Weighted clusters for the mixed-spin (1/2, 1) Heisenberg model on the triangle-decorated martini lattice, J = (0.5, −0.3, 1, 0.5, 0.3)

Spins 1/2 (A and C sites) and 1 (B and D sites) sit on the infinite martini lattice with an extra site joined to both ends of every bond. Its 2D cell has ten sites (A1 to A3, B, C1 to C3, D1 to D3), and B(0,−1) is B shifted by (0,−1) cells. Each cell's 18 bonds form five symmetry classes:
class 1, J₁ = 0.5: A1–A2, A1–A3, A2–A3 (original bonds, making triangles)
class 2, J₂ = −0.3: A1–C1, A1–C3, A2–C1, A2–C2, A3–C2, A3–C3 (making hexagons)
class 3, J₃ = 1: A1–B(0,−1), A2–B, A3–B(−1,0) (original bonds, making three-arm stars)
class 4, J₄ = 0.5: A1–D3(0,−1), A2–D1, A3–D2 (making dimers)
class 5, J₅ = 0.3: B–D1, B–D2(1,0), B–D3 (making three-arm stars)
H = Σ J Sᵢ·Sⱼ counts each bond once, with ħ = 1. Bound the ground-state energy per site, e.

Bounds are rounded outwards (lower ones down, upper ones up). Unless stated otherwise, gaps and percentages come from the printed numbers.

Let c₁, c₂, c₃, c₄, c₅ be the means of ⟨S·S⟩ over each class. Then e = 0.15 c₁ − 0.18 c₂ + 0.3 c₃ + 0.15 c₄ + 0.09 c₅. Adding angular momenta shows −c₂ ≥ −1/4 on a bond, 3c₃ ≥ −5/2 on a three-arm star (B, A2, A1(0,1), A3(1,0)), 2c₁ + c₃ + c₄ ≥ −2 on a four-arm star (A1, A2, A3, B(0,−1), D3(0,−1)), c₃ + c₄ + c₅ ≥ −2 on a triangle (A2, B, D1) and 3c₁ ≥ −3/4 on a triangle (A1, A2, A3). Multiplying by 0.18, 0.05, 0.06, 0.09 and 0.01 and summing gives e ≥ −0.4775.

Any state bounds e from above. These repeat a unit along the given cell vectors, perhaps with commuting or disjoint gates on top, so that interval arithmetic can evaluate them on the infinite lattice.
optimized unit | repeated by | e ≤
20 unentangled spins | (1,0) (1,−2) | −0.2124
20 spins with 36 commuting gates exp(−iθSᶻSᶻ), one a bond, in local axes | (1,0) (1,−2) | −0.2770
two 10-site clusters | (1,0) (1,−2) | −0.2975
two 10-site clusters joined by two 4-site gates | (1,0) (1,−2) | −0.2999

For Anderson's cluster bound, spread one cell's total couplings, 1.5 for c₁, −1.8 for c₂, 3 for c₃, 1.5 for c₄ and 0.9 for c₅, over the matching terms in a cluster, to make an operator W. Averaged over its symmetry copies, ⟨W⟩ = 10e in the ground state, so e ≥ λ/10 for its lowest eigenvalue λ. The weights can be tuned, and other terms added with weights that cancel over equivalent places, since neither changes that average. These are five of 31 clusters tried with tuned weights, each the best trade-off of bound and simplicity in its size range, except V, picked as a weaker contrast:
I, A1 with its six neighbours: A1, B(0,−1), D3(0,−1), A2, A3, C1, C3
II, A1 with its six neighbours and two further sites: A1, B(0,−1), D3(0,−1), A2, A3, C1, C3, A2(0,−1), A3(1,−1)
III, A1 with its six neighbours and four further sites: A1, B(0,−1), D3(0,−1), A2, A3, C1, C3, A2(0,−1), A3(1,−1), D1(0,−1), D2(1,−1)
IV, A1 with its six neighbours and five further sites: A1, B(0,−1), D3(0,−1), A2, A3, C2, C1, C3, A2(0,−1), A3(1,−1), D1(0,−1), D2(1,−1)
V, D1 with its two neighbours and nine further sites: D1, A2, B, A1, A3, C3, C1, C2, A1(0,1), A3(1,0), C3(1,0), C3(0,1)

The table has certified lower bounds on e, with the number of free weights in brackets. The gap is from a row's best bound to the best trial state's energy, relative to that energy's magnitude, 0.2999.
cluster | sites | bonds by class | equal weights | tuned weights | added pair terms | added four-site terms | gap | seconds
I | 7 | 3+4+1+1+1 | −0.4261 | −0.3968 (2) | none free | −0.3966 (3) | 32% | 0.1
II | 9 | 3+4+3+1+1 | −0.4455 | −0.3496 (3) | −0.3481 (4) | −0.3467 (6) | 16% | 0.2
III | 11 | 3+4+3+3+3 | −0.3402 | −0.3241 (5) | −0.3232 (11) | −0.3213 (47) | 7.1% | 10
IV | 12 | 3+6+3+3+3 | −0.3324 | −0.3234 (6) | −0.3188 (14) | not run | 6.3% | 3
V | 12 | 3+8+3+1+1 | −0.4406 | −0.3496 (5) | −0.3439 (11) | not run | 15% | 1
On IV, tuned weights close 28% of the gap from −0.3324 and added pair terms 14%. The 11 sites of III beat the 12 of V by 0.0226.

Number the sites of III from 1 to 11. Each row's terms share its weight evenly.
for | terms | equal weight | mean in a ground state of that W | tuned weight
c₁ | 1–4, 1–5 | 1 | 0.004 | 1.33
c₁ | 4–5 | 0.5 | −0.679 | 0.17
c₂ | 1–6, 1–7 | −0.9 | 0.181 | −1.12
c₂ | 4–6, 5–7 | −0.9 | 0.124 | −0.68
c₃ | 1–2 | 1 | −0.496 | 1.56
c₃ | 2–8, 2–9 | 2 | −0.829 | 1.44
c₄ | 1–3 | 0.5 | −0.759 | 0.92
c₄ | 8–10, 9–11 | 1 | −0.294 | 0.58
c₅ | 2–3 | 0.3 | 0.298 | 0.45
c₅ | 2–10, 2–11 | 0.6 | −0.093 | 0.45
Equal weights let c₁ be −0.679 on 4–5 but 0.004 on the equivalent 1–4. Tuning gives these two terms the weights 0.17 and 0.67, and both means become −0.176 in a mixture of the tuned W's lowest states. For total Sᶻ = 1/2, 3/2, 5/2, 7/2, 9/2, W's lowest levels are −3.2404, −3.2391, −3.2378, −3.1802, −3.1538, and no other sector goes below the least of them. With these rounded weights, interval Cholesky factorization proves W ≥ −3.2405, so e ≥ −0.3241.

That optimum still tells apart operators that the lattice makes equivalent. Added terms equalize the sets (a), (b) and (c) in turn, each the best of up to four tried, using four of the six further free weights.
set | added terms | mean just before its turn | weight
(a) | S·S on 1–10, 1–11 | 0.074 | 0.03
(a) | S·S on 3–8, 3–9 | 0.033 | −0.14
(a) | S·S on 8–11, 9–10 | 0.068 | 0.11
(b) | S·S on 1–8, 1–9 | 0.160 | −0.49
(b) | S·S on 8–9 | 0.172 | 0.49
(c) | (S·S)² on 2–3 | 1.162 | −0.11
(c) | (S·S)² on 2–10, 2–11 | 1.218 | 0.11
The ten earlier weights are now 1.29, 0.21, −1.18, −0.62, 1.65, 1.35, 1.08, 0.42, 0.44, 0.46. With this rounding, W ≥ −3.2340, so e ≥ −0.3234, a gain of 0.0007. With unrounded weights, the three steps bring 36.4%, 26.3% and 37.3% of the gain. The table's −0.3232 comes from a separate certificate, with all eleven free weights tuned to seven decimals.

The best lower bound is the table's entry for IV with added pair terms, whose certificate isn't printed. So −0.3188 ≤ e ≤ −0.2999, which is 0.0875 to 0.1064 below the unentangled state's −0.2124. Diagonalizing 10 sites with periods (1,0) (0,1) gives an uncertified −0.2889, which the upper bound rules out for the infinite lattice.
uncertified mean | optimum of cluster IV | best trial state | difference × coefficient in e
c₁ | −0.1706 | −0.0746 | 0.0144
c₂ | 0.1094 | 0.0995 | 0.0018
c₃ | −0.7023 | −0.6853 | 0.0051
c₄ | −0.3297 | −0.3567 | −0.0041
c₅ | −0.1475 | −0.1300 | 0.0016
The last column adds up to 0.0188, which differs from cluster IV's gap of 0.0189 owing to rounding.

Retuning cluster III, without added terms, at other values of J₅ gives these bounds, beside some of its uncertified means:
J₅ | e ≥ | c₅
−0.3 | −0.4477 | 0.92
−0.1 | −0.3939 | 0.87
0.1 | −0.3453 | 0.72
0.5 | −0.3549 | −1.01
0.7 | −0.4204 | −1.15
1.1 | −0.5650 | −1.24
Used as a trial state at another J₅, the original ground state has energy e + (0.3 c₅)(J₅ − 0.3), which can't be below that row's bound. Since e ≤ −0.2999, J₅ = 0.5 gives c₅ ≥ (−0.3549 + 0.2999)/0.06 ≥ −0.917 and J₅ = 0.1 gives c₅ ≤ (−0.3453 + 0.2999)/(−0.06) ≤ 0.757.